A one-dimensional cluster A₄B with contact forces

The real line holds four bosons A of mass 2 and one particle B of mass 1. H = Σpᵢ²/2mᵢ + Σgᵢⱼδ(xᵢ − xⱼ) over ten pairs (ħ = 1), where g(AA) = −2 and g(AB) = −1. Is A₄B stable, and where is the bottom E of its spectrum?

Decimal bounds, including those on the margin of stability, are rounded outwards (lower ones down, upper ones up). Percentages come from the printed bounds.

A pair of reduced mass μ has the cusp exp(−κ|x|), with κ = −μg: κ(AA) = 2 × 1 = 2 and κ(AB) = 1 × 2/3 = 2/3. So A₂ is bound at −½ × 2 × 2 = −2 and AB is bound at −½ × 2/3 × 1 = −1/3.

Hall–Post: the internal kinetic energy is the sum of the pairs' relative ones with weights (mᵢ + mⱼ)/9, and each weight divides that pair's energy. That gives E ≥ −6 × 2/(4/9) − 4 × (1/3)/(1/3) = −31.

Barta: E is at least the least Hψ/ψ of any positive ψ. The product ψ of the ten cusps cancels every δ, and decays in each gap at the rate a = Σκ of the pairs spanning it. With vᵢ = −∂ᵢ ln ψ/mᵢ, the three orderings up to reflection have
ordering | a | v | Hψ/ψ = −Σ½mv² | probability
AAAAB | 20/3, 28/3, 8, 8/3 | −10/3, −4/3, 2/3, 8/3, 8/3 | −100/9 − 16/9 − 4/9 − 64/9 − 32/9 = −24 | 7/11
AAABA | 20/3, 28/3, 8, 20/3 | −10/3, −4/3, 2/3, 4/3, 10/3 | −100/9 − 16/9 − 4/9 − 8/9 − 100/9 = −76/3 | 14/55
AABAA | 20/3, 28/3, 28/3, 20/3 | −10/3, −4/3, 0, 4/3, 10/3 | −100/9 − 16/9 − 16/9 − 100/9 = −232/9 | 6/55
The least value, in AABAA, proves E ≥ −232/9 ≥ −25.7778. The probabilities go as 1/Πa, halved for AABAA with no separate mirror image, and averaging gives E ≤ −368/15 ≤ −24.5333.

The v need not be a gradient. Squaring ∂ᵢ + mᵢvᵢ proves E ≥ −max Σ½mv² whenever the separation speeds of two neighbours, before and after their exchange, add up to at least −2g: 4 for AA and 2 for AB. The optimum rounds to this, with v reversed and negated in mirror images.
ordering | v | Σ½mv²
AAAAB | −3.36, −1.36, 0.64, 2.64, 2.84 | 24.5512
AAABA | −3.31, −1.31, 0.69, 1.42, 3.22 | 24.5249
AABAA | −3.27, −1.27, 0, 1.27, 3.27 | 24.6116
In AAAAB, for instance, AA has 2 × 2 = 4 and AB has 0.2 + 1.8 = 2 with AAABA. Hence E ≥ −24.6116.

For an upper bound, let the rate in a gap depend freely on the two groups that it separates: a = 6.6 for A–A₃B, 2.8 for B–A₄, 9.3 for A₂–A₂B and 8.1 for AB–A₃.
ordering | probability | v | Σ½mv² | contacts Σga
AAAAB | 0.6215 | −3.3, −1.35, 0.6, 2.65, 2.8 | 24.02 | −13.2 − 18.6 − 16.2 − 2.8 = −50.8
AAABA | 0.2637 | −3.3, −1.35, 0.6, 1.5, 3.3 | 25.09 | −13.2 − 18.6 − 8.1 − 6.6 = −46.5
AABAA | 0.1148 | −3.3, −1.35, 0, 1.35, 3.3 | 25.43 | −13.2 − 9.3 − 9.3 − 13.2 = −45
The unrounded entries give E ≤ −24.5405, and sums of 3, 8 and 24 such functions, with identical particles told apart and then symmetrized, give −24.5450, −24.5459 and −24.5463 (3.8 s).

Against E ≤ −24.5463, relative gaps are 26% for Hall–Post, 5.0% for Barta and 0.020% for the unrounded v, whose bound is −24.5512 (6 ms). Uncertified, the optimum's multipliers (and the trial state) give probability 0.613 (0.619) to AAAAB, 0.270 (0.266) to AAABA and 0.117 (0.115) to AABAA, while ⟨δ⟩ is 3.45 (3.45) for AA and 1.93 (1.94) for AB.

The same bound on the fragments gives thresholds of −20 for B + A₄, at least −10.6093 for A + A₃B, −25/3 for AB + A₃ and at least −5.2034 for A₂ + A₂B. So A₄B is stable, by at least 4.5463 and at most 4.5512, against B + A₄.